Is there a bond in the 8iσ state of BeHe⁵⁺?

An electron in ℝ³ has H = −½Δ − 4/r_A − 2/r_B in atomic units, with A and B fixed R apart. In ξ = (r_A+r_B)/R and η = (r_B−r_A)/R, the level that becomes 8i in the united atom, 8iσ, has axial angular momentum m = 0, one node in ξ and 6 nodes in η. With its energy E(R), does W = E + 8/R have a well, or dip under its limit at infinite R?

Bounds are rounded outwards (lower ones down, upper ones up), with distances after "good to" rounded up. The percentage and the limit on t come from the printed numbers, and are rounded down.

The levels 2sσ, 3pσ, … differ only in η nodes and never cross. At large R the first 6 go to A's n = 2 to 5 and B's n = 2 to 3, so 8iσ ends at −2/9 on A (in a tie B's state is lower, as it feels the larger neighbour), with n = 6 and parabolic numbers n₁ = 1, n₂ = 4. There W ≈ −2/9 + 6/R − 27/(2R²) − 171/(4R³) (uncertified), which repels at long range through the charges 2 and 3 of the fragments.

With E = −2p²/R², 2r_Ar_B(H−E) is the sum of X = −∂(ξ²−1)∂ + p²(ξ²−1) − 6Rξ on ξ > 1 and Y = −∂(1−η²)∂ + p²(1−η²) − 2Rη on |η| < 1. X's second eigenvalue α and Y's seventh β grow with p and cancel at the level, so 8iσ lies above a trial energy exactly when α + β > 0 there. On Laguerre and Legendre series, X and Y are diagonal plus a sum of squares. Dropping the squares beyond a cut gives exact floors under α and β, and zeroing the coefficients beyond it gives ceilings. At R = 19, cuts at N Laguerre and L Legendre terms give:
N | L | W ≥ | W ≤ | above −2/9?
3 | 8 | −0.078 | 0.090 | yes
3 | 10 | −0.021 | 0.060 | yes
3 | 12 | 0.031 | 0.050 | yes
4 | 14 | 0.046 | 0.048 | yes

By the virial theorem the product RE falls as R grows, with slope −⟨−½Δ⟩. So a floor under E at R keeps W ≥ −2/9 inwards as far as (RE + 8)/(−2/9). From R = 120:
E(120) ≥ −0.24, so RW ≥ 120×(−0.24) + 8 = −20.8, good to 94.
E(94) ≥ −0.246, so RW ≥ 94×(−0.246) + 8 = −15.124, good to 69.
E(69) ≥ −0.255, so RW ≥ 69×(−0.255) + 8 = −9.595, good to 44.
E(44) ≥ −0.276, so RW ≥ 44×(−0.276) + 8 = −4.144, good to 19.
E(19) ≥ −0.375, so RW ≥ 19×(−0.375) + 8 = 0.875, which isn't negative.
These 5 steps (40 ms) prove W ≥ −2/9 for all R ≤ 120. They exclude neither a well above −2/9 nor one beyond 120. The 6/R alone would allow steps of 6/(2/9) ≈ 27; the first is 26, and the shortest but the last 25.

At R = 19, E ≤ −0.3740 lies at least 0.151 under −2/9, which is at least 35.8% of the repulsion 8/19. Multiplying both charges by t and dividing R by t multiplies E by t² and the repulsion by t³, so 8iσ would dip under its limit for t < 0.358.